Casimir bounds for spins 1/2 on a strip of 3 edge-sharing triangles

All 5 sites have spin s = 1/2. H = Σ J Sᵢ·Sⱼ over 7 bonds:
J = 2 on 1–2, 1–3, 3–5, 4–5
J = 1 on 2–4
J = −1 on 2–3, 3–4
Bound E₀, the lowest of its 32 energies, by splitting H into solvable pieces.

Bounds are rounded outwards (lower ones down, upper ones up). Gaps, the slack and its shares come from the printed numbers.

If H is a sum of pieces, E₀ is at least the sum of their lowest eigenvalues. S(A) sums the spins on the sites A, so S(A)² = Σ s(s+1) + 2Σ Sᵢ·Sⱼ. Two such spins of sizes a and b, coupled to c (written a ⊗ b → c), have S(A)·S(B) = [c(c+1) − a(a+1) − b(b+1)]/2. Images are under (1 5)(2 4).

Minimizing each bond, E₀ ≥ −4×2×(1/2)×(1/2 + 1) − 2×(1/2)×(1/2) − (1/2)×(1/2 + 1) = −7.25. That would need S₁·S(2,3) = −2×0.75 = −1.5, below its minimum −1.

A star is a site with some of its neighbours. A linear program shares the couplings among stars:
  1.5 S₁·S(2,3) ≥ −1.5×(1/2)×(1 + 1) = −1.5; likewise S₅·S(3,4)
  0.5 S₂·S(1,4) ≥ −0.5×(1/2)×(1 + 1) = −0.5; likewise S₄·S(2,5)
  0.5 S₃·S(1,5) ≥ −0.5×(1/2)×(1 + 1) = −0.5
  −S₂·S₃ ≥ −(1/2)×(1/2) = −0.25; likewise S₃·S₄
Pairs in several pieces get their full J: 1.5 + 0.5 = 2 on 1–2, 1–3; 2×0.5 = 1 on 2–4 (and pairs equivalent by symmetry). So E₀ ≥ −2×1.5 − 2×0.5 − 0.5 − 2×0.25 = −5. Triangles such as S(1,2,3)² gain nothing. Bicliques such as S(1,4)·S(2,3) gain nothing.

S(A)², S(B)² and S(A)·S(B) commute, so mixed pieces are solvable too, bonded or not:
  S(1,2,3)² ≥ (1/2)×(3/2) = 0.75; likewise S(3,4,5)²
  −3 S₃·S(2,4) + 0.5 S(2,4)² is least at 1/2 ⊗ 1 → 3/2: −3×0.5 + 0.5×2 = −0.5
Pairs in several pieces get their full J: 2 − 3 = −1 on 2–3 (and pairs equivalent by symmetry). Subtract the squares' s(s+1) terms, 7×0.75 = 5.25. So E₀ ≥ 2×0.75 − 0.5 − 5.25 = −4.25.

Any state's mean energy bounds E₀ from above. A collinear state with 2, 3, 4 down frustrates 2–4 and gives −4×0.5 − 2×0.25 + 0.25 = −2.25. In a coupled state Sᵢ acts as gᵢS(A) (projection theorem), with g = 1 at first. Joining A to B adds the energy K times the product S(A)·S(B), where K = Σ J gᵢgⱼ over the bonds between them:
  Align S(3,4) to 1: g = 1/2, inner bonds −1×0.25 = −0.25.
  S(3,4) with S₅, 1 ⊗ 1/2 → 1/2: product (0.75 − 2 − 0.75)/2 = −1, K = 2×2×(1/2) = 2, energy −2; g scales by (2 − 1)/0.75 = 4/3 and −1/3.
  S₂ with S(3,4,5), 1/2 ⊗ 1/2 → 1: product (2 − 0.75 − 0.75)/2 = 0.25, K = −1×(2/3) + 1×(2/3) = 0, energy 0; g scales by 1/2 and 1/2.
  S₁ with S(2,3,4,5), 1/2 ⊗ 1 → 1/2: product (0.75 − 0.75 − 2)/2 = −1, K = 2×(1/2) + 2×(1/3) = 5/3, energy −5/3.
So E₀ ≤ −0.25 − 2 − 5/3 = −47/12, with S = 1/2.

method | certified E₀ | relative gap to −4.16904
7 bonds | ≥ −7.2500 | 74%
+ 21 stars | ≥ −5.0000 | 20%
+ 3 triangles | ≥ −5.0000 | 20%
+ 2 bicliques | ≥ −5.0000 | 20%
3 pieces as above | ≥ −4.2500 | 1.9%
SDP, ⟨O†O⟩ ≥ 0 for O linear in the spins (6 moments, <0.1 s) | ≥ −6.7501 | 62%
SDP, O quadratic (15 moments, <0.1 s) | ≥ −4.16905 | <0.001%
collinear | ≤ −2.2500 | 46%
coupled | ≤ −3.9166 | 6.1%
diagonalization (blocks ≤ 5, <0.1 s) | −4.16905 to −4.16904 | 0

Uncertified ⟨Sᵢ·Sⱼ⟩, averaged over images, in the ground state (coupled state in brackets): −0.600 (−0.500) on 1–2, −0.362 (−0.417) on 1–3, 0.214 (0.208) on 2–3, 0.106 (0.167) on 2–4. The last split's slack, −4.16904 + 4.25 = 0.08096, divides among its pieces by how far their means in that state (from unrounded correlations) exceed their minima:
piece | mean | minimum | share with images
−3 S₃·S(2,4) + 0.5 S(2,4)² | −0.4275 | −0.5 | 90%
S(1,2,3)² | 0.7542 | 0.75 | 10%

Diagonalization finds S = 1/2 for the ground state. It puts other total spins, led by 3/2, above −1.7501, so at least 2.41894 higher.